Stretching zero-point energy of 1-fluorocyclopentene

Consider the 7 bonds to hydrogen of 1-fluorocyclopentene (SMILES FC1=CCCC1), in one puckered conformation, leaving out all other motion: 1 is C–H (1.091 Å, a = 1.91 Å⁻¹); 2 is C–H (1.103 Å, a = 1.97 Å⁻¹); 3 is C–H (1.107 Å, a = 1.98 Å⁻¹); 4 is C–H (1.102 Å, a = 1.96 Å⁻¹); 5 is C–H (1.100 Å, a = 1.95 Å⁻¹); 6 is C–H (1.103 Å, a = 1.95 Å⁻¹); 7 is C–H (1.106 Å, a = 1.97 Å⁻¹). With Δrᵢ a bond's extension and aᵢ its Morse parameter, let xᵢ = aᵢΔrᵢ ∈ ℝ, pᵢ = −i∂/∂xᵢ and yᵢ = 1 − exp(−xᵢ). Wilson's kinetic matrix and B3LYP/def2-SVP force constants, rounded and without couplings under 0.4%, give symmetric matrices g and f. In cm⁻¹, H = p·gp + y·fy, with

p·gp = 66.1p₁² + 70.4(p₂² + p₇²) + 71.1p₃² + 69.7p₄² + 68.9(p₅² + p₆²) − 3p₂p₃ − 3.2p₄p₅ − 3.1p₆p₇,
y·fy = 39200y₁² + 33500y₂² + 32200y₃² + 34200y₄² + 35000y₅² + 34400y₆² + 32800y₇² + 780y₂y₃ + 520y₄y₅ + 700y₆y₇.

Bound its lowest eigenvalue E. All claims are about this model, not about experiment.

Bounds, including any figure marked "at least", are rounded outwards (lower ones down, upper ones up); within lower bounds, ε and d·η/2 are rounded up, and the bonds' energies down. The percentages below come from the printed numbers.

Uncoupled, each bond would be a Morse oscillator with energy √(gᵢᵢfᵢᵢ) − gᵢᵢ/4, in all 1593.1706 + 1518.1083 + 1495.3079 + 1526.5115 + 1535.6755 + 1522.3074 + 1501.9789 = 10693.0601. Since |2gᵢⱼpᵢpⱼ| ≤ ε(gᵢᵢpᵢ² + gⱼⱼpⱼ²) for ε = |gᵢⱼ|/√(gᵢᵢgⱼⱼ), and likewise for f, paying for the cross terms leaves the shares (1, 0.978, 0.978, 0.976, 0.976, 0.977, 0.977) of the gᵢᵢ and (1, 0.988, 0.988, 0.992, 0.992, 0.989, 0.989) of the fᵢᵢ. So E ≥ 1593.17 + 1492.36 + 1469.95 + 1502.17 + 1511.19 + 1496.5 + 1476.52 = 10541.86, and with one quantum in bond 3 the next level is at least 13377.47.

Completing a square with any vector field F(x) gives p·gp ≥ div F − F·g⁻¹F. Take F = N(y − η) for a matrix N with diagonal d, so that div F = Σdᵢ(1 − yᵢ), and put η = f⁻¹d/2. What remains is a quadratic form, and

E ≥ tr N − d·η/2 whenever f − Nᵀg⁻¹N ⪰ 0.

For N = diag(1609.6, 1528.3, 1505.7, 1531.7, 1540.6, 1530.2, 1510.3) that matrix has the pivots 4.66, 308, 6.63, 522, 2.63, 399, 4.25, and E ≥ 10756.4 − 119.05. The choice N = √(gf) makes the matrix vanish. Its trace is half the sum of the harmonic frequencies 3021.7, 3031.8, 3070.7, 3075.1, 3085.6, 3122.2, 3219.4, which before their rounding is at least 10813.2473. It has d = (1609.70, 1535.50, 1512.87, 1543.75, 1552.72, 1539.33, 1519.37) and η = (0.0205, 0.0226, 0.0232, 0.0224, 0.0220, 0.0221, 0.0229), whose unrounded values give d·η/2 ≤ 120.3156.

From above, take the product of exp(−bᵢ(1 − mᵢ)xᵢ + bᵢyᵢ), with b = (24.35, 21.81, 21.28, 22.15, 22.54, 22.34, 21.58) and means ⟨y⟩ = m = (0.0205, 0.0227, 0.0232, 0.0224, 0.022, 0.0221, 0.0229). Its energy is 5286.39 (kinetic) + 5287.51 (variances) + 120.19 (m·fm). Ritz's method multiplies it by polynomials in y. Each distance below is to the best opposite bound, 10692.940950 or 10692.940952, relative to the anharmonic correction 120.3156.

method | bound | distance | time
N diagonal | ≥ 10637.35 | 46% | 30 ms
N on bonds that meet (13 entries) | ≥ 10692.9317 | 0.0077% | 30 ms
N full (49 entries) | ≥ 10692.9317 | 0.0077% | 10 ms
degree 0 (1 function) | ≤ 10694.1 | 0.96% | 40 ms
degree 2 (36 functions) | ≤ 10692.959 | 0.015% | 40 ms
degree 4 (330 functions) | ≤ 10692.940971 | 1.7×10⁻⁵% | 50 ms
degree 6 (1716 functions) | ≤ 10692.940952 | 1.7×10⁻⁶% | 80 ms

Temple's inequality, with the variance 0.001501 at degree 6 and the next level's bound 13377.47, gives E ≥ 10692.940950. That beats the full N. So 10692.940950 ≤ E ≤ 10692.940952 for 1-fluorocyclopentene, and the uncoupled value is too high by at least 0.11.

Forcing some entries of N to zero, and maximizing its trace again, shows what the 5 kinds of pair with the largest |NᵢⱼNⱼᵢ| are worth; the loss is the fall in the lower bound. Couplings are relative to the geometric mean of the diagonal, and the correlation of the y's is the Ritz state's.

pairs | bonds | in g | in f | correlation | loss
(4,5) | C–H, C–H | −0.023 | 0.008 | −0.015 | 24
(6,7) | C–H, C–H | −0.022 | 0.010 | −0.016 | 18
(2,3) | C–H, C–H | −0.021 | 0.012 | −0.016 | 14
(1,2) | C–H, C–H | 0 | 0 | 0.000 | <0.3
(1,3) | C–H, C–H | 0 | 0 | 0.000 | <0.3

For other masses, recalculate the full N, and the Ritz value at degree 6 with b and m adapted to the new g. A deuteron on bond 1 makes g₁₁ = 35.61 and 10272.345 ≤ E ≤ 10272.356. A deuteron on bond 2 makes g₂₂ = 37.97 and 10292.929 ≤ E ≤ 10292.939. A deuteron on bond 3 makes g₃₃ = 38.34 and 10298.913 ≤ E ≤ 10298.923. A deuteron on bond 4 makes g₄₄ = 37.6 and 10290.802 ≤ E ≤ 10290.812. A deuteron on bond 5 makes g₅₅ = 37.12 and 10287.597 ≤ E ≤ 10287.608. A deuteron on bond 6 makes g₆₆ = 37.12 and 10291.132 ≤ E ≤ 10291.143. A deuteron on bond 7 makes g₇₇ = 37.97 and 10297.219 ≤ E ≤ 10297.230. In this model deuterium therefore prefers bond 1 (C–H), by at least 15 cm⁻¹.

Gaps and ratios use the printed bounds unless stated. Intermediate decimals and uncertified values are each rounded from full precision. The final lower bound is from Temple's inequality.